Ground state of 17 particles with the Coulomb repulsion 1/r on a spherical cap

17 identical classical particles lie on the part z ≥ 1/2 of the sphere ρ² + z² = 1 (ρ is the distance from the z axis). Each of the 136 pairs adds v = 1/r, with r the straight-line distance. Enclose the lowest energy E₀ over all configurations.

Bounds, including the cost of any other n, are rounded outwards (lower ones down, upper ones up). Gaps come from the printed bounds.

The tangent in r² at r = 1.26 gives v ≥ 1.1904 − 0.24996r² (rounded outwards). All points lie in a ball of squared radius 0.75, so Σ_pairs r² ≤ 216.75, and E₀ ≥ 107.7. A regular 17-gon at ρ = 0.86 has the distances 0.316, 0.621, 0.905, 1.159, 1.373, 1.54, 1.654, 1.713. Unrounded, they give v = 3.164, 1.609, 1.104, 0.8630, 0.7285, 0.6495, 0.6045, 0.5839, so E₀ ≤ 158.3.

The best of 600 numerical descents (point group C1), with its particles grouped by place on the meridian, and with distances and energies from the unrounded positions:
particles | ρ | z | azimuths φ (°) | nearest r | Σv within
4 | 0.436 | 0.9 | 55 145 235 325 | 0.59 to 0.6 | 8.7716
13 | 0.866 | 0.5 | 0 27 55 83 110 138 166 194 221 249 277 304 332 | 0.41 to 0.42 | 83.5424
Pairs between rows add 55.6728. The total, verified and rounded up, gives E₀ ≤ 147.9868.

Let K(x, x′) = Σ_m K_m(s, s′) cos m(φ − φ′), s being the place on the meridian. If each K_m is a positive semidefinite form in a few functions of s, then Σ_ij K, with i = j included, is a sum of squares. Subtracting it and sharing the one-body terms among the pairs gives E₀ ≥ 136 min [v − 2K(x, x′) + W(x) + W(x′)] with W = −K(x, x)/16. With functions adapted to the trial configuration above, a semidefinite program picks K at sampled positions, and the minimum is then bounded rigorously on small cells that cover all positions. Its dual, the relaxed optimum, is a pair distribution that no configuration need have. The table gives its (uncertified) particle count and mean z in zones cut midway between the rows above. Gaps are relative to 17a|v′(a)| = 41.3, with a = 0.412 the median nearest distance.
functions for m = 0, 1, … | relaxed optimum | lower bound | gap | seconds
3 2 1 1 | 1.06 at 0.97, 15.94 at 0.5 | 133.1 | 36% | 6.7
4 2 2 2 1 1 | 2.18 at 0.94, 14.82 at 0.5 | 142.64 | 13% | 6.6
6 4 3 3 3 2 1 1 1 | 3.35 at 0.91, 13.65 at 0.5 | 147.167 | 2.0% | 9.3
7 6 5 5 4 4 3 3 2 2 1 1 1 | 3.84 at 0.9, 13.16 at 0.5 | 147.9660 | 0.050% | 11
9 8 7 7 6 6 5 5 5 4 4 3 3 2 2 1 1 1 1 | 3.86 at 0.9, 13.14 at 0.5 | 147.9700 | 0.041% | 12

A harmonic costs nothing on a thin ring where its own sum vanishes. On the trial's largest row, the unrounded angles give Σ_ij cos m(φ − φ′) = 8×10⁻⁷, 0, 0, 0.01, 3×10⁻⁵, 0, 0, 5×10⁻⁵, 0.05, 5×10⁻⁸, 0, 0.0001, 168.81, 0.0002 for m = 1 to 14. Of the best kernel's gap of 0.0168 (with shares from unrounded values), 30% is the trial's Σ_ij K, led by m = 0 (19%), m = 4 (7%) and m = 9 (4%). Passing from sampled positions to whole cells loses 45%, and the rest is pairs above the minimum.

The number n of particles with z > cos(23π/96) ≈ 0.73 is 4 in the trial and 3.86 in the best kernel's relaxed optimum. Once n is fixed, pairs with two, one or no particles there can have separate minima. For n = 4 a new kernel gives 6 × 1.0955055 + 52 × 1.0952438 + 78 × 1.0827121 ≥ 147.9772. One more kernel is made for n = 0 to 3 together and one for n = 5 to 17 together (34 s in all), and each n takes the best bound from any kernel, the earlier ones included:
n | E, at least
0 to 1 | 149.6293
2 | 149.0783
3 | 148.2481
4 | 147.9772
5 | 148.7287
6 | 149.8854
7 to 17 | 151.0672
Every ground state thus has n = 4, and any other n costs at least 0.26 more. In all, 147.9772 ≤ E₀ ≤ 147.9868, a gap of 0.023% against the tangent's 98%.